Effective mass along ∇y from the ground state's density, in an orthorhombic lattice with space group Pnna

In the infinite continuum, H = −∇² + (∇²√ρ)/√ρ has ground state √ρ, where

ρ = 1 − 0.3 C₁ + 0.4 C₂ − 0.6 C₃
C₁ = cos y cos z
C₂ = sin x sin z
C₃ = cos x sin y sin z

The coordinates are the phases of the reciprocal basis vectors, in which ∇² = ∂x² + 0.75∂y² + 1.25∂z². For small k along ∇y the lowest band is φ|k|². Bound φ = m/m*, which is also a mean-field condensate's superfluid fraction at this density.

Bounds are rounded outwards (lower ones down, upper ones up). Percentages come from the printed numbers.

For periodic u, the state √ρ exp(iκ(y + u)) has energy κ²J, where J = ⟨ρ|∇(y + u)|²⟩ is a mean over the cell. The best u is exact to order κ², so φ = min J/0.75. Subdividing the cell proves 0.27 ≤ ρ ≤ 1.73, so φ ≥ 0.27. By Cauchy–Schwarz, any conserved current also gives a lower bound. A uniform one gives φ ≥ 1/⟨1/ρ⟩ ≥ 0.87, and straight streamlines (Leggett) the mean of each line's harmonic mean, φ ≥ 0.92. At fixed y, ρ averages to 1, so no u(y) improves on φ ≤ 1.

Any u has a residual r = ∇·ρ∇(y + u), and correcting it would lower J by exactly ⟨r (−∇·ρ∇)⁻¹ r⟩. Replacing ρ there by its extremes puts the minimum between J − R/0.27 and J − R/1.73, where R = ⟨r (−∇²)⁻¹ r⟩. These eleven waves are needed, with −∇²f = tf:

wave | t | mean square
f₁ = sin y cos z | 2 | 1/4
f₂ = cos x cos y sin z | 3 | 1/8
f₃ = sin 2y | 3 | 1/2
f₄ = sin 2x cos y | 4.75 | 1/4
f₅ = cos x sin 2z | 6 | 1/4
f₆ = sin x sin y sin 2z | 6.75 | 1/8
f₇ = cos 2x sin 2y | 7 | 1/4
f₈ = sin 2y cos 2z | 8 | 1/4
f₉ = cos x cos 2y sin 2z | 9 | 1/8
f₁₀ = sin 2x cos y cos 2z | 9.75 | 1/8
f₁₁ = cos 2x sin 2y cos 2z | 12 | 1/8

∇y·∇C₁ = −0.75 f₁, ∇y·∇C₂ = 0 and ∇y·∇C₃ = 0.75 f₂. So u = 0 has r = 0.225 f₁ − 0.45 f₂ and R = 0.225²×(1/4)/2 + 0.45²×(1/8)/3 ≈ 0.01477, giving 0.927 ≤ φ ≤ 0.989. Next vary u in f₁ and f₂.

−∇·(C₁∇f₁) = (3/8) f₃ + f₈
−∇·(C₂∇f₁) = (13/8) f₆
−∇·(C₃∇f₁) = (5/8) f₅ − f₉
−∇·(C₁∇f₂) = (7/8) f₅ + (5/4) f₉
−∇·(C₂∇f₂) = (11/16) f₄ − (21/16) f₁₀
−∇·(C₃∇f₂) = (3/16) f₃ + (7/16) f₇ − (1/2) f₈ − (3/4) f₁₁

With coefficients c₁ and c₂, J = 0.75 − 0.1125 c₁ + 0.1125 c₂ + 0.5 c₁² + 0.375 c₂². Near its minimum, u = 0.11 f₁ − 0.15 f₂ has J ≈ 0.73524 and
r = 0.005 f₁ − 0.0045 f₃ + 0.04125 f₄ + 0.001875 f₅ − 0.0715 f₆ − 0.039375 f₇ + 0.078 f₈ − 0.12225 f₉ − 0.07875 f₁₀ + 0.0675 f₁₁.
Then R ≈ 0.000771 (its largest parts being 27% from f₉, 25% from f₈ and 12% from f₆), so 0.9765 ≤ φ ≤ 0.9798. The best u has the symmetry of ∇y·∇ρ, and all such waves up to a cutoff give:

symmetrized waves in u | J/0.75 ≤ | φ ≥ | φ ≤ | width/(1 − φ) | time
3 with t ≤ 3 | 0.9804 | 0.9764 | 0.9798 | 16% | 0.9 ms
8 with t ≤ 6 | 0.9802 | 0.9767 | 0.9797 | 14% | 0.6 ms
18 with t ≤ 11 | 0.97927 | 0.97875 | 0.97919 | 2.1% | 0.8 ms
42 with t ≤ 18 | 0.97915 | 0.97899 | 0.97913 | 0.67% | 6 ms
96 with t ≤ 32 | 0.9790983 | 0.9790888 | 0.9790968 | 0.038% | 2 ms
216 with t ≤ 54 | 0.97909506 | 0.97909460 | 0.97909499 | 0.0019% | 13 ms

So 1.02135136 ≤ m*/m ≤ 1.02135177. Second order in ρ − 1 gives 1 − 0.01477/0.75, which is provably too high, by about 5.8% of 1 − φ. Along ∇x, φ lies in [0.9650, 0.9651], so that direction is heavier. Along ∇z, φ lies in [0.9413, 0.9414], so that direction is heavier.

Changing the modulation gives:

ρ | second order | certified φ
1 − 0.15 C₁ + 0.2 C₂ − 0.3 C₃ | 0.9951 | [0.9950, 0.9951]
1 + 0.4 C₂ − 0.6 C₃ | 0.9888 | [0.9881, 0.9882]
1 − 0.3 C₁ − 0.6 C₃ | 0.9803 | [0.9795, 0.9796]
1 − 0.3 C₁ + 0.4 C₂ | 0.9916 | [0.9913, 0.9914]